Three-photon Rabi model with a Kerr term: can a converged truncation be trusted?

A doublet (σz = ±1, σ₊ = σ₋† = |↑⟩⟨↓|) couples to an untruncated oscillator a. In units of a's quantum,
H = a†a + 2.5σz + 0.003125a†²a² + 0.05(a³ + a†³)(σ₊ + σ₋).
Among the states that H connects to |1,↓⟩ (one quantum), the lowest level seems to settle when a few are kept. Is that plateau the sector's ground energy?

Bounds are rounded outwards (lower ones down, upper ones up). Gaps and percentages come from the printed numbers, and the percentage for the plateau is rounded up.

a³σ₊ annihilates |1,↓⟩, and a†³σ₊ and a†³σ₋ alternately generate |1,↓⟩, |4,↑⟩, |7,↓⟩, |10,↑⟩, |13,↓⟩, …. In this chain d(n) = ⟨n|H|n⟩ and β(n) = ⟨n−1|H|n⟩², counting sites from 0.
|6j+1,↓⟩: d(2j) = (6j+1) − 2.5 + 0.003125(6j+1)(6j) = 0.1125j² + 6.01875j − 1.5, β(2j) = 0.0025(6j+1)(6j)(6j−1).
|6j+4,↑⟩: d(2j+1) = (6j+4) + 2.5 + 0.003125(6j+4)(6j+3) = 0.1125j² + 6.13125j + 6.5375, β(2j+1) = 0.0025(6j+4)(6j+3)(6j+2).
Thus d = −1.5, 6.5375, 4.63125, 12.78125, 10.9875, 19.25, 17.56875, 25.94375, … and β = 0, 0.06, 0.525, 1.8, 4.29, 8.4, 14.535, 23.1, ….

Cut after sites 1, 2, 3, 4, 6 and 8, the chain gives the upper bounds −1.50745808, −1.50753814, −1.50753984, −1.50753988, −1.50753988 and −1.50753988.

Further along, a flat wave of alternating sign has about this energy:
n | (d(n) + d(n+1))/2 | β(n+1) | β(n+2) | mean d minus both √β
2 | 8.70625 | 1.8 | 4.29 | 5.29
4 | 15.11875 | 8.4 | 14.535 | 8.41
10 | 35.70625 | 89.76 | 116.55 | 15.4
20 | 74.51875 | 624.96 | 718.575 | 22.7
40 | 169.01875 | 4651.86 | 5000.625 | 30.1
100 | 587.51875 | 69544.56 | 71630.775 | 56.2
200 | 1735.01875 | 548139.06 | 556361.025 | 249
400 | 5717.51875 | 4352478.06 | 4385121.525 | 1537

For any weight q > 0, a link can lower the energy by at most qψ(n)² + (β/q)ψ(n−1)², by a completed square. So H ≥ diag R, with R(n) = d(n) − q(n) − β(n+1)/q(n+1) and q(0) = 0. The weights q(2j) = 0.0025(6j+1)(6j) and q(2j+1) = 0.0025(6j+4)(6j+3) give
R(2j) = 0.1125j² + 6.01875j − 1.5 − 0.0025(6j+1)(6j) − (6j+2) = 0.0225j² + 0.00375j − 3.5,
R(2j+1) = 0.1125j² + 6.13125j + 6.5375 − 0.0025(6j+4)(6j+3) − (6j+5) = 0.0225j² + 0.02625j + 1.5075.
So the lowest energy is E ≥ R(0) = −3.5.

Now keep up to 19 sites exact. Positive Schur pivots on those sites prove each lower bound. With S = d(0) − E ≈ 0.00754:
last site kept | lower (pivots) | upper (chain cut there) | gap/S | time
2 | −3.43 | −1.50 | 256 | 5 ms
4 | −3.29 (tail) | −1.50 | 237 | 5 ms
7 | −3.13 (tail) | −1.50 | 216 | 5 ms
10 | −2.67 (tail) | −1.50 | 155 | 7 ms
14 | −2.03 (tail) | −1.50 | 70 | 8 ms
18 | −1.5075398863 | −1.5075398862 | 1.3e-8 | 7 ms
(tail): set by the least R further out.

So the plateau is the lowest level, to within 0.00009% of S. The last trial state peaks on site 0, |1,↓⟩, with ⟨a†a⟩ ≈ 1.00 and ⟨σz⟩ ≈ −0.998 (uncertified). The first bound is short by 26425% of S.